Moment bounds for a tetrahedron of two-orbital ions with six electrons

The cluster has eight orbitals and six electrons, with model parameters in eV:
- ions A, C and D: orbitals a and b at ε = 0; U = 2.5, J = 0.5
- ion B: orbitals a and b at ε = 0; U = 2.5, J = 0.5
Each atom has Σ εᵢnᵢ + U Σ nᵢ↑nᵢ↓, plus Kanamori's (U − 5J/2)nᵢnⱼ − 2J Sᵢ·Sⱼ + J(c†ᵢ↑c†ᵢ↓cⱼ↓cⱼ↑ + h.c.) for each pair of its orbitals. The hopping −t Σσ (c†ᵢσ cⱼσ + h.c.) has t = 0.8 for A(a)–B(a), B(a)–C(a), C(a)–D(a), A(a)–D(a), A(a)–C(a) and B(a)–D(a); t = 0.2 for A(b)–B(b), B(b)–C(b), C(b)–D(b), A(b)–D(b), A(b)–C(b) and B(b)–D(b).

E(S) is this finite model's lowest energy with total spin S, measured from 2 eV, the rounded minimum without hopping. Do high-degree operators on single atoms or bilinears between atoms give the better lower bound?

Bounds are rounded outwards (lower ones down, upper ones up, after a tiny safety margin that can shift even round values). Gaps and percentages come from the printed numbers, and those marked ≤ are rounded up.

Writing n(s) for n electrons with spin s, the interacting atoms have these lowest energies at and near their fillings:
- A, B, C and D: 0(0) at 0; 1(1/2) at 0; 2(0) at 2; 2(1) at 1; 3(1/2) at 5

Without hopping, a lowest state has 1(1/2) on A, 1(1/2) on B, 2(1) on C and 2(1) on D, at 1 + 1. With it, numerical eigenvectors give E(0) ≤ −4.1399, E(1) ≤ −4.0708, E(2) ≤ −3.9038 and E(3) ≤ −1.5999. For certified lower bounds we minimize ⟨H⟩ over symmetric moments that make ⟨X†Y⟩ positive semidefinite for X and Y in one list for the whole cluster, in a state annihilated by Σnᵢ − 6, by the total Sᶻ − S and S⁺, and by operators that lead to an impossible sector. The list always has 1, c, c† and the bilinears within each atom.

One route adds the bilinears between atoms, which gives the D, Q and G conditions. The other makes each interacting atom's density matrix positive, and adds the spin-½ parts of its cubic operators c†cc and quintic ones c†c†ccc, with adjoints, in which just one orbital, a hopping one, appears an odd number of times. For example, with A's orbitals numbered in order, the commutator of c₁↑ with that atom's energy is 2.5n₁↓c₁↑ + n₂↑c₁↑ + 1.5n₂↓c₁↑ − 0.5S⁻₂c₁↓ + 0.5c†₁↓c₂↓c₂↑. Spin dressing adds Sᶻc↑ + S⁻c↓, with an ion's spin and another atom's hopping electron.

constraints | moments for each S | seconds | E(0) ≥ | E(1) ≥ | E(2) ≥ | gap/|E(0)|
atomic density matrices | 27, 51, 51 | 0.3 | −5.601 | −5.601 | −4.401 | 35%
those + cubic | 55, 107, 107 | 0.4 | −4.367 | −4.233 | −3.9269 | 5.5%
those + cubic + quintic | 115, 227, 227 | 1 | −4.321 | −4.202 | −3.9218 | 4.4%
DQG | 55, 116, 116 | 0.7 | −4.361 | −4.234 | −3.9039 | 5.3%
DQG + atomic density matrices | 58, 121, 121 | 0.8 | −4.361 | −4.234 | −3.9039 | 5.3%
both routes | 138, 281, 281 | 1.9 | −4.1743 | −4.1092 | −3.9039 | 0.83%
both + spin dressing | 172, 355, 355 | 3.3 | −4.1672 | −4.0975 | −3.9039 | 0.66%

For the singlet, which hopping takes down to −4.14 eV, the two routes do about equally well. The trial states put the triplet 69.1 meV above the singlet, and the table proves at least 42.4 meV. These are some uncertified optimal moments for S = 0, each rounded on its own, where a hop is Σσ (c†c + h.c.).

mean of | first row | with cubic | DQG | last row | trial state, symmetrized
electrons in A(a) | 0.500 | 0.533 | 0.518 | 0.509 | 0.501
electrons in A(b) | 1.000 | 0.967 | 0.982 | 0.991 | 0.999
spin squared on A | 1.375 | 1.123 | 1.207 | 1.136 | 1.145
hop A(a)–B(a) | 1.000 | 0.946 | 0.917 | 0.944 | 0.951
hop A(b)–B(b) | 0.667 | 0.568 | 0.362 | 0.348 | 0.302
spin product of A and B | −0.458 | −0.374 | −0.402 | −0.379 | −0.382

Scaling every hopping changes the comparison as follows.

S | factor | E(S) ≤ | with cubic | gap | DQG | gap
0 | 0.25 | −0.7766 | −0.8050 | 3.7% | −1.103 | 42%
0 | 0.5 | −1.7922 | −1.8715 | 4.4% | −2.078 | 16%
0 | 2 | −9.2803 | −9.748 | 5.0% | −9.443 | 1.8%
0 | 4 | −20.0832 | −20.795 | 3.5% | −20.195 | 0.56%
1 | 0.25 | −0.7618 | −0.7953 | 4.4% | −1.043 | 37%
1 | 0.5 | −1.7601 | −1.8378 | 4.4% | −1.988 | 13%
1 | 2 | −9.1370 | −9.361 | 2.5% | −9.244 | 1.2%
1 | 4 | −19.8935 | −20.104 | 1.1% | −19.9528 | 0.30%
2 | 0.25 | −0.7318 | −0.7557 | 3.3% | −0.862 | 18%
2 | 0.5 | −1.6920 | −1.7223 | 1.8% | −1.7097 | 1.0%
2 | 2 | −8.59342 | −8.6071 | 0.16% | −8.59343 | ≤0.01%
2 | 4 | −18.13509 | −18.1436 | 0.047% | −18.13510 | ≤0.01%